A donor and its image at an impenetrable interface

Let r₁ and r₂ be the distances from z = −0.5 and z = 0.5 on the axis. An electron is kept to z > 0, with ψ = 0 on the boundary and H = −½∇² + 0.25/r₁ − 1/r₂ (its own image is neglected), in effective atomic units. Enclose E, the lowest level with L_z = 1, in the 3D continuum.

Bounds are rounded outwards (lower ones down, upper ones up), as are the least and greatest ratios before they are added. Gaps come from the printed numbers.

Removing the wall and the repulsion gives E ≥ −1/8.

With ξ, η = (r₁ ± r₂) and ψ = (x + iy) f(ξ)g(η), 2r₁r₂(H − ε)ψ/ψ = α(ξ) + β(η), where
  αf = (1 − ξ²)f″ − 4ξf′ − (½εξ² + 0.75ξ)f,
  βg = (η² − 1)g″ + 4ηg′ + (½εη² − 1.25η)g.
For positive f and g that vanish at the wall, min α + min β ≥ 0 proves E ≥ ε, and max α + max β ≤ 0 proves E ≤ ε, since (H − ε)ψ/ψ then has one sign (Barta). Write ε = −p²/0.5. Put t = (ξ − 1)/(ξ + 1) in f and η = 1 − t in g, with derivatives in t from now on. The form f = e^(−pξ)(ξ + 1)^σ u(t), with σ = 0.375/p − 2, keeps α bounded. When a quotient's numerator and denominator are expanded in t^j(1 − t)^(n − j), it is a weighted mean of the ratios of their coefficients.

At p = 0.133:
  17689αu = −(17689t − 35378t² + 17689t³)u″ − (35378 − 15794.548t − 28994t²)u′ − (32537.301279 + 26378t)u,
  u = 5 + 3t,
  α = (−268820.506395 − 182118.259837t + 7848t²)/[17689(5 + 3t)],
  with ratios −268820.506395/88445 ≈ −3.039, −719759.272627/229957 ≈ −3.130, −443090.766232/141512 ≈ −3.131.
  βg = −(2t − t²)g″ − (4 − 4t)g′ − (1.267689 − 1.285378t + 0.017689t²)g, and a finite β needs g″(1) = 0,
  g = (1 − t)(28 − 3t + t³) = 28 − 31t + 3t² + t³ − t⁴,
  β = (88.504708 + 3.793651t − 34.351426t² + 26.785378t³ + 1.285378t⁴ − 0.017689t⁵)/(28 − 3t + t³),
  with ratios 88.504708/28 ≈ 3.161, 446.317191/137 ≈ 3.258, 865.870258/268 ≈ 3.231, 831.540086/263 ≈ 3.162, 409.5/130 ≈ 3.150, 86/26 ≈ 3.308.
Since −3.14 + 3.15 > 0, E ≥ −0.03538.

At p = 0.131:
  17161αu = −(17161t − 34322t² + 17161t³)u″ − (34322 − 13708.364t − 29606t²)u′ − (33189.886079 + 27572t)u,
  u = 4 + 3t,
  α = (−235725.544316 − 168732.566237t + 6102t²)/[17161(4 + 3t)],
  with ratios −235725.544316/68644 ≈ −3.434, −640183.654869/188771 ≈ −3.391, −398356.110553/120127 ≈ −3.316.
  βg = −(2t − t²)g″ − (4 − 4t)g′ − (1.267161 − 1.284322t + 0.017161t²)g,
  g = (1 − t)(26 − 3t + t³) = 26 − 29t + 3t² + t³ − t⁴,
  β = (83.053814 + 1.193855t − 34.299152t² + 26.784322t³ + 1.284322t⁴ − 0.017161t⁵)/(26 − 3t + t³),
  with ratios 83.053814/26 ≈ 3.194, 416.462925/127 ≈ 3.279, 801.014408/248 ≈ 3.230, 761.588136/243 ≈ 3.134, 372/120 ≈ 3.100, 78/24 ≈ 3.250.
Since −3.31 + 3.28 < 0, E ≤ −0.03432.

Polynomials fitted to flatten α and β do better, and are checked exactly. Numerical solutions guide the fits and each ε. The ranges are taken at ε ≈ E, and gaps are relative to the free level's binding 1/8 for charge 1.
degree | range of α | range of β | lower | upper | relative gap | seconds
2 | 1.5e-4 | 1.3 | −0.0381 | −0.0308 | 0.058 | 0.1
3 | 9.9e-6 | 0.30 | −0.0354 | −0.0337 | 0.014 | 0.1
4 | 9.5e-7 | 0.090 | −0.03520 | −0.03471 | 0.0039 | 0.1
6 | 2.4e-8 | 0.0041 | −0.034976 | −0.034953 | 1.8e-4 | 0.1
8 | 1.9e-9 | 1.8e-4 | −0.03496498 | −0.03496400 | 7.8e-6 | 0.2
11 | 5.5e-11 | 1.4e-6 | −0.0349645017 | −0.0349644938 | 6.3e-8 | 0.2
α and β approach the separation constants −3.207 and 3.207 (uncertified).

Varying the nucleus's z:
nucleus's z | lower | upper
0.35 | −0.03375 | −0.03374
0.45 | −0.03455 | −0.03454
0.5 | −0.03497 | −0.03496
0.7 | −0.03677 | −0.03676